The mean square radius and contact density of hydrogen with Debye screening, for l = 0

One particle moves in the 3D continuum with H = −½∇² + V, where V = −exp(−r/10)/r. Its lowest state with angular momentum l = 0 is ψ, with energy E₀. Enclose the mean square radius ⟨r²⟩ and the contact density 2π|ψ(0)|², using trial functions that are exp(−κr) times a polynomial of n terms. Bounds are rounded outwards. Widths are taken from the printed bounds; other table entries, intermediate steps and diagnostics use unrounded values.

The bound τ is rounded up, except where it multiplies another number. The table's energies E and the margin after “within” are rounded up too.

The exponential is at most 1, so V ≥ −1/r, and the second l = 0 level is at least that Coulomb problem's, β = −1/8.

Take the radial trial function φ = g = exp(−r). Averages over the density g²r² are [rᵏ exp(−μr)] = 4(k + 2)!/(2 + μ)^(k + 3). Hφ = hg, with h = 1/r − 1/2 − exp(−r/10)/r. So E = [h] = 1 − 1/2 − 400/441 = −359/882 ≈ −0.40703, and [h²] = 2 − 1 + 1/4 − 80/21 + 400/441 + 20/11 = 3215/19404 ≈ 0.165687, which before rounding leaves the variance σ² ≈ 1.4491×10⁻⁵. By Temple and Eckart, φ's angle to ψ has tan θ ≤ τ = σ/(β − E) = 0.0038067/0.28203 ≈ 0.01350.

A small angle alone does not bound an unbounded A. But expanding ⟨ψ|A|φ⟩ about either state shows that their means differ by at most τ(Δ + Δ_ψ), where Δ and Δ_ψ are the standard deviations of A in φ and ψ. For A = r², φ has ⟨A⟩ = 3 and ⟨A²⟩ = 45/2, so Δ = 3.674. The gap limits ψ's spread: Aψ's excited part has the energy ½⟨A′²⟩, so Δ_ψ² ≤ ⟨A′²⟩/(2(β − E)) = 7.091⟨r²⟩. The unknown X = ⟨r²⟩ then obeys X ≤ 3.050 + 0.03594√X, so X ≤ 3.114. From below, A ≥ 0 is enough (Weinhold): ⟨A⟩ ≥ ⟨ψ|A|φ⟩²/3.000 ≥ (3.000 − 0.01350×3.674)²/(3.000(1 + τ²)) ≈ 2.901.

Schwinger's identity gives 2π|ψ(0)|² = ⟨V′⟩, so take A = V′ = (1/r² + 1/(10r)) exp(−r/10), which lies between 0 and 1/r² ≤ 8T by Hardy's inequality. For l = 0, the kinetic energy T obeys T/2 − 1/r ≥ −1, so T ≤ 2(H + 1). The error δ = φ − ψ cos θ has ‖δ‖² ≤ τ²/(1 + τ²) = 0.0001823 and, by Temple, ⟨δ|H − E₀|δ⟩ = E − E₀ ≤ σ²/(β − E) = 5.14×10⁻⁵. So ⟨δ|T|δ⟩ ≤ 2(5.14×10⁻⁵ + 0.000182×0.5930) ≈ 0.000319. In φ, ⟨A⟩ = 880/441 ≈ 1.995, and since √⟨A⟩ is a norm, cos θ √⟨A⟩ in ψ is within 0.0505 of 1.413. That gives [1.85, 2.15] for 2π|ψ(0)|².

Each row takes the round κ with the least τ, in a range set by a numerical estimate of ⟨r⟩, with round coefficients up to n = 2 and Ritz vectors beyond, all evaluated in exact rationals. The times leave out the search:
n | κ | ms | E | σ | τ | ⟨r²⟩ in φ | in ψ | ⟨V′⟩ in φ | in ψ
1 | 1 | 0.4 | −0.407029 | 0.00381 | 0.0135 | 3.000 | [2.90, 3.12] | 1.995 | [1.85, 2.15]
2 | no smaller τ found | – | – | – | – | – | – | – | –
3 | 1 | 2 | −0.407058 | 0.000172 | 0.000609 | 3.0600 | [3.0554, 3.0652] | 1.973 | [1.966, 1.980]
4 | 1 | 4 | −0.407058 | 4.71×10⁻⁵ | 0.000167 | 3.0599 | [3.0586, 3.0614] | 1.9731 | [1.9713, 1.9749]
6 | 1 | 5 | −0.407058 | 6.12×10⁻⁷ | 2.18×10⁻⁶ | 3.059908 | [3.059891, 3.059926] | 1.973096 | [1.973072, 1.973119]

The last intervals are 0.0011% and 0.0024% of their middles wide. Finite differences (uncertified) give ⟨r²⟩ = 3.060 and 2π|ψ(0)|² = 1.973, and the rest of the spectrum from −0.0499, so β keeps 79% of the gap. The worked φ's true tan θ is 0.0080, against 0.014. For ⟨r²⟩, the true Δ_ψ is 3.77, against the last row's bound of 4.66. The worked φ's own value at the origin would give 2.000, and its ⟨V′⟩ is 1.995.